Si–D stretches of (trichloromethyl)silane, deuterated, with 3 quanta

In (trichloromethyl)silane (SMILES [SiH3]C(Cl)(Cl)Cl), take 3 Si–D bonds that share their Si atom (with D in place of H), and no other motion. With Δrᵢ a bond's extension and Morse parameters a = 1.46 Å⁻¹, let xᵢ = aᵢΔrᵢ ∈ ℝ, pᵢ = −i∂/∂xᵢ and yᵢ = 1 − exp(−xᵢ). Masses, angles and B3LYP/def2-SVP force constants, rounded, give in cm⁻¹

H = 19.1(p₁² + p₂² + p₃²) − 0.92(p₁p₂ + p₁p₃ + p₂p₃) + 34800(y₁² + y₂² + y₃²) + 510(y₁y₂ + y₁y₃ + y₂y₃).

With eigenvalues E₀ ≤ E₁ ≤ … counted by multiplicity, enclose the cluster E₁₀ to E₁₉, in which the bonds share 3 quanta. All claims are about this model, not about experiment.

Bounds, including derived ones and the highest Ritz value, are rounded outwards (lower ones down, upper ones up), and the fraction paid for each cross term is rounded up. Percentages come from the printed numbers.

Uncoupled, the Morse levels are 1630.558(v + ½) − 19.1(v + ½)². In products of those states the cluster's diagonal energies are 7095.0 for |300⟩, |030⟩, |003⟩; 7172.0 for |210⟩, |201⟩, |120⟩, |102⟩, |021⟩, |012⟩; 7210.5 for |111⟩. Moving one quantum gives elements such as ⟨300|H|210⟩ = −22.0, ⟨210|H|201⟩ = −13.2, ⟨210|H|120⟩ = −25.4 and ⟨210|H|111⟩ = −18.3; for harmonic bonds 1 and 2 with a single quantum it would be −0.46·42.68 + 255/42.68 = −13.7, where 42.68 is √(34800/19.1). The eigenvalues of this block are the usual local-mode estimate, and are not bounds.

To count levels, pay for each cross term out of its two squares (2|ab| ≤ a² + b²). That leaves 0.95 of the pᵢ² terms and 0.984 of the yᵢ² terms, so H is at least a sum of Morse oscillators with levels 1576.506(v + ½) − 18.145(v + ½)². It gives E₁₀ ≥ 6862.9, which is 207 too low. But it has just 20 states with at most 3 quanta, and the lowest of the others, |004⟩, proves E₂₀ ≥ 8294.2.

That is 1062 above the highest Ritz value in those 20 products, 7232.47, so Temple's inequality, with that Ritz vector's variance, gives E₁₉ ≥ 7228.25. For the other levels it would divide by spacings inside the cluster. Lehmann's method needs only the outer gap: if (H − λ)(H − 8294.2) is negative on a j-dimensional space, then E_(20−j) > λ. The table gives the distance between Lehmann's and Ritz's bounds before rounding (but with their floating-point margins), for three levels and for the widest in the cluster, which is also given relative to the cluster's spread of 161.

quanta in the basis | functions | E₀ | E₁₀ | E₁₉ | widest | widest/spread | time
≤ 3 | 20 | 0.00076 | 7.7 | 4.2 | 7.9 | 4.9% | 50 ms
≤ 5 | 56 | 4.3×10⁻⁶ | 0.78 | 0.36 | 0.78 | 0.48% | 100 ms
≤ 7 | 120 | 4.1×10⁻⁷ | 0.0033 | 0.0029 | 0.0045 | 0.0028% | 600 ms
≤ 9 | 220 | 3.9×10⁻⁷ | 4.4×10⁻⁵ | 2.8×10⁻⁵ | 5.2×10⁻⁵ | 3.2×10⁻⁵% | 800 ms

The best enclosures are 2431.12000 ≤ E₀ ≤ 2431.12001 and the following. The last column is the Ritz state's weight on products with all quanta in one bond, uncertified.

level | enclosure | block's eigenvalue | which is | weight
E₁₀ | [7070.23785, 7070.23791] | 7072.81 | too high | 0.64
E₁₁, E₁₂ | [7081.40395, 7081.40400] | 7083.52 | too high | 0.87
E₁₃ | [7131.31965, 7131.31971] | 7133.43 | too high | 0.35
E₁₄, E₁₅ | [7155.04766, 7155.04770] | 7156.99 | too high | 0.08
E₁₆, E₁₇ | [7197.23960, 7197.23964] | 7198.53 | too high | 0.05
E₁₈ | [7209.73322, 7209.73326] | 7210.90 | too high | 0.00
E₁₉ | [7231.03917, 7231.03921] | 7232.35 | too high | 0.01

The same calculation encloses the lower clusters. The lowest 3 levels of a cluster span [40.166, 40.167] with 1 quantum, [26.455, 26.456] with 2 and [11.166, 11.167] with 3. So for these Si–D bonds the span provably shrinks from 1 to 3 quanta.

Gaps and ratios use the printed bounds unless stated. Intermediate decimals and uncertified values are each rounded from full precision.